Cutting a C₁₁H₁₁ anion with one hexagon into fragments: lower bounds in the Hubbard model

The neutral parent is C₁₁H₁₁, with the SMILES [CH2]C(=C)c1cc([CH2])cc([CH2])c1. Its 11 carbons, numbered in that order, have one π orbital each, and the 11 bonds are 1–2–3, 4–5–6–7, 8–9–10, 2–4, 4–11, 6–8 and 9–11. The Hamiltonian is H = −t Σ hᵢⱼ + U Σ nᵢ↑nᵢ↓, where hᵢⱼ = Σσ (c†ᵢσ cⱼσ + h.c.) hops along a bond. Here t = 1 and U = 3, so energies are in units of t.

We bound E₀, the lowest energy of this finite lattice model with 12 π electrons, using interacting pieces of at most six atoms.

Bounds are rounded outwards (lower ones down, upper ones up). Gaps and percentages come from the printed numbers.

From above, the best determinant found, which breaks spin symmetry with |n↑ − n↓| up to 0.82, gives −3.992 and a Lanczos vector of spin 1 over 213,444 determinants gives E₀ ≤ −4.988, with a hopping energy of −11.1. For a lower bound, put xᵢ = nᵢ − 1 and qᵢ = xᵢ²/2. Since Σxᵢ = 1, the on-site terms equal 3Σqᵢ + 1.5, and any multiple μ(Σxᵢ − 1) can be subtracted. If H is cut into pieces, E₀ is at least the sum of their lowest eigenvalues, each taken over all electron numbers N and spins S (Anderson's bound).

Start with the stars (an atom and its neighbours). A piece that lies inside a larger one is dropped. Each term is shared equally among those of the seven pieces that contain it. Here μ = 0.6, which leaves a constant of 2.1. Like pieces share a row.

piece | how many | N, S | energy ≥
−(h₁₂ + h₂₃) − 0.5h₂₄ + 3(q₁ + q₃) + 1.5q₂ + 0.75q₄ − 0.6(x₁ + x₃) − 0.3x₂ − 0.15x₄ | 1 | 4, 1 | −1.890
−0.5(h₂₄ + h₄₅ + h₄,₁₁) + 1.5q₂ + 0.75q₄ + q₅ + q₁₁ − 0.3x₂ − 0.15x₄ − 0.2(x₅ + x₁₁) | 1 | 4, 1 | −1.180
−0.5(h₄₅ + h₅₆) + 0.75q₄ + q₅ + q₆ − 0.15x₄ − 0.2(x₅ + x₆) | 2 | 3, 1/2 | −0.940
−0.5(h₅₆ + h₆₈) − h₆₇ + q₅ + q₆ + q₈ + 3q₇ − 0.2(x₅ + x₆ + x₈) − 0.6x₇ | 2 | 4, 1 | −1.617
−0.5(h₆₈ + h₈₉) + q₆ + q₈ + q₉ − 0.2(x₆ + x₈ + x₉) | 1 | 3, 1/2 | −0.911

So E₀ ≥ 2.1 − 1.890 − 1.180 − 2×0.940 − 2×1.617 − 0.911 = −6.995. The pieces' ground states disagree: ⟨h₆₈⟩ is 0.79 in {5, 6, 7, 8} but 1.30 in {6, 8, 9} (the symmetry-averaged trial state has 0.96), and ⟨q₄⟩ is 0.049 in {1, 2, 3, 4} but 0.191 in {2, 4, 5, 11} (the trial state has 0.178). Moving a little of a term to the piece where it contributes the higher energy raises the sum.

The next table tunes the shares, then adds a free-electron piece that spans the whole graph (its minimum is −Σ|one-electron levels|), and then lets overlapping pieces trade terms Sᵢ·Sⱼ, xᵢxⱼ and longer hops that cancel in the sum. Each entry has its own tuned μ. A linking piece is a bond that those rings miss, with its neighbours if that makes at most six.

pieces | how many | atoms in each | equal | tuned | free piece | trades | gap/hopping energy | seconds
bonds | 11 | 2 | −12.525 | −12.407 | −8.236 | −8.236 | 29% | 1.0
stars | 7 | 3–4 | −6.819 | −5.756 | −5.756 | −5.730 | 6.7% | 2.4
connected triples | 15 | 3 | −8.095 | −7.702 | −7.117 | −6.975 | 18% | 3.4
hexagons with linking pieces | 4 | 4–6 | −5.968 | −5.571 | −5.571 | −5.436 | 4.0% | 8.6
connected sets of four | 20 | 4 | −8.027 | −5.756 | −5.756 | −5.703 | 6.4% | 4.5
bonds with all their neighbours | 7 | 5–6 | −6.682 | −5.515 | −5.515 | −5.443 | 4.1% | 7.6

For the hexagons with linking pieces, the three steps remove 41%, 0% and 14% of the equal shares' gap.

Here is a whole certificate on the bonds with all their neighbours, with the shares from the column “tuned” rounded. Here μ = 0.85, which leaves a constant of 2.35. Two pieces are left with no terms. Copies are images under the symmetries of H. A piece's slack is its mean in the symmetry-averaged trial state less its bound.

piece | copies | N, S | energy ≥ | slack
−(h₁₂ + h₂₃ + h₂₄) − 0.76(h₄₅ + h₄,₁₁) + 3(q₁ + q₂ + q₃) + 2.58q₄ + 1.1(q₅ + q₁₁) − 0.85(x₁ + x₂ + x₃) − 0.63x₄ − 0.29(x₅ + x₁₁) | 1 | 7, 1/2 | −3.178 | 0.144
−0.24h₄₅ − 0.83h₅₆ − 0.8h₆₇ − 0.71h₆₈ + 0.21q₄ + 1.72q₅ + 2.36q₆ + 2.39q₇ + 0.98q₈ − 0.11x₄ − 0.5x₅ − 0.66x₆ − 0.68x₇ − 0.295x₈ | 2 | 6, 0 | −1.872 | 0.153
−0.17h₅₆ − 0.2h₆₇ − 0.23h₆₈ − 0.06h₈₉ + 0.18q₅ + 0.6q₆ + 0.61q₇ + 0.52q₈ + 0.04q₉ − 0.06x₅ − 0.17(x₆ + x₇) − 0.13x₈ − 0.02x₉ | 2 | 6, 0 | −0.480 | 0.047

So E₀ ≥ 2.35 − 3.178 − 2×1.872 − 2×0.480 = −5.532. The slacks of all copies add up to 0.544, which is this certificate's gap, and 56% of that lies in the piece on {4, 5, 6, 7, 8} and its image. The best entry in the table of all the cuts gives −5.436 ≤ E₀ ≤ −4.988.